The spinless Salpeter equation for two massless quarks in a Coulomb-plus-square-root potential

In the continuum in three dimensions (ħ = c = 1, r in GeV⁻¹), H = 2|p| + V(r), with V = −0.2/r + 0.7√r. Bound the lowest level E for ℓ = 0, 1 and 2. Gaps are relative to the kinetic energy.

Bounds are rounded outwards (lower ones down, upper ones up); bounds from φ may have an extra margin. Gaps and other percentages come from the printed numbers.

Two local substitutes for the root give lower bounds. One is Herbst's inequality, which in the sector ℓ is |p| ≥ C/r with C = 2Γ(ℓ/2 + 1)²/Γ(ℓ/2 + ½)². The other uses that the square root is operator monotone: for any φ(r), p² ≥ M = φ′ + (2ℓ + 2)φ/r − φ², so H ≥ V + 2√M if M ≥ 0. From above, the root lies below each tangent (p² + μ²)/(2μ), which gives a Schrödinger operator, and Ritz's method can take it exactly in momentum space. All bounds are proved in interval arithmetic. Brackets show the gap to the best bound on the other side.

For ℓ = 0, where the kinetic energy is about 0.715 (uncertified):
- With C = 2/π, V + 2C/r ≥ 1.5254, with its minimum at r ≈ 2.1, so E ≥ 1.525 (52%).
- φ = 0.5/r gives M = 0.25/r² and E ≥ 1.383 (72%), tightest at r ≈ 1.7.
- φ = 0.03/r + 0.96r/(4 + r²) gives M = 0.0291/r² + 2.8224/(4 + r²) − 2.8416r²/(4 + r²)² and E ≥ 1.669 (32%), tightest at r ≈ 3.2.
- φ = 0.1/r + 0.89r/(4 + r²) − 0.188r e^(−r) gives M = 0.09/r² + 2.492/(4 + r²) − 0.5264e^(−r) + 0.188r e^(−r) − 2.5721r²/(4 + r²)² + 0.33464r²e^(−r)/(4 + r²) − 0.035344r²e^(−2r) and E ≥ 1.701 (27%), tightest at r ≈ 0.61 and 2.9.
- The best φ solves a Klein–Gordon problem: a validated node count shows p² ≥ max(1.761 − V, 0)²/4, so E ≥ 1.761 (19%).
- The tangent μ = 0.36 adds 0.36 to the level of p²/0.36 + V, at most 1.6222, so E ≤ 1.983 (31%).
- The radial function e^(−0.42r) has ⟨V⟩ ≈ 1.1851 and ⟨p²⟩ = 0.1764, so Jensen's inequality would put its kinetic term below 0.8400. Its momentum density, ∝ p²/(p² + 0.1764)⁴, gives about 0.7130, so E ≤ 1.899 (19%).
- Polynomials of 4, 6 and 8 terms times e^(−0.6r) give E ≤ 1.89705, 1.89678 and 1.89674 (0.8 s).
So 1.761 ≤ E ≤ 1.89674, a gap of 19%. The last Ritz step gained under 0.1% of that.

For ℓ = 1, where the kinetic energy is about 0.837 (uncertified):
- With C = π/2, V + 2C/r ≥ 2.1348, with its minimum at r ≈ 4.1, so E ≥ 2.134 (29%).
- φ = 1.5/r gives M = 2.25/r² and E ≥ 2.099 (33%), tightest at r ≈ 4.0.
- φ = 2.99/r − 2.7e^(−0.5r) gives M = 0.0299/r² + 5.346e^(−0.5r)/r + 1.35e^(−0.5r) − 7.29e^(−r) and E ≥ 2.295 (9.7%), tightest at r ≈ 2.3 and 6.0.
- φ = 2.99/r − 2.99e^(−0.5r) − 6.2e^(−2r) gives M = 0.0299/r² + 5.9202e^(−0.5r)/r + 1.495e^(−0.5r) − 8.9401e^(−r) + 12.276e^(−2r)/r + 12.4e^(−2r) − 37.076e^(−2.5r) − 38.44e^(−4r) and E ≥ 2.320 (6.7%), tightest at r ≈ 1.0, 2.2 and 6.2.
- The best φ gives E ≥ 2.340 (4.3%).
- The tangent μ = 0.42 adds 0.42 to the level of p²/0.42 + V, at most 2.0161, so E ≤ 2.437 (12%).
- The radial function r e^(−0.46r) has ⟨V⟩ ≈ 1.5457 and ⟨p²⟩ = 0.2116, so Jensen's inequality would put its kinetic term below 0.9200. Its momentum density, ∝ p⁴/(p² + 0.2116)⁶, gives about 0.8330, so E ≤ 2.379 (4.7%).
- Polynomials of 4, 6 and 8 terms times r e^(−0.5r) give E ≤ 2.37629, 2.37629 and 2.37629 (0.9 s).
So 2.340 ≤ E ≤ 2.37629, a gap of 4.3%. The last Ritz step gained under 0.1% of that.

For ℓ = 2, where the kinetic energy is about 0.938 (uncertified):
- With C = 8/π, V + 2C/r ≥ 2.5294, with its minimum at r ≈ 5.8, so E ≥ 2.529 (20%).
- φ = 2.5/r gives M = 6.25/r² and E ≥ 2.513 (22%), tightest at r ≈ 5.7.
- φ = 3.7/r − 4e^(−0.5r) gives M = 4.81/r² + 5.6e^(−0.5r)/r + 2e^(−0.5r) − 16e^(−r) and E ≥ 2.641 (7.9%), tightest at r ≈ 7.4.
- φ = 2/r − 2e^(−0.5r) + 0.052r e^(−0.1r) gives M = 6/r² + 0.156e^(−0.1r) − 0.0052r e^(−0.1r) − 0.002704r²e^(−0.2r) − 4e^(−0.5r)/r + e^(−0.5r) + 0.208r e^(−0.6r) − 4e^(−r) and E ≥ 2.672 (4.6%), tightest at r ≈ 2.6 and 6.7.
- The best φ gives E ≥ 2.698 (1.8%).
- The tangent μ = 0.47 adds 0.47 to the level of p²/0.47 + V, at most 2.2927, so E ≤ 2.763 (6.9%).
- The radial function r² e^(−0.5r) has ⟨V⟩ ≈ 1.7859 and ⟨p²⟩ = 0.25, so Jensen's inequality would put its kinetic term below 1.0000. Its momentum density, ∝ p⁶/(p² + 0.25)⁸, gives about 0.9313, so E ≤ 2.718 (2.1%).
- Polynomials of 4, 6 and 8 terms times r² e^(−0.5r) give E ≤ 2.71492, 2.71486 and 2.71486 (0.9 s).
So 2.698 ≤ E ≤ 2.71486, a gap of 1.8%. The last Ritz step gained under 0.1% of that.

The step from ℓ = 0 to ℓ = 1 is therefore between 0.44 and 0.62 GeV.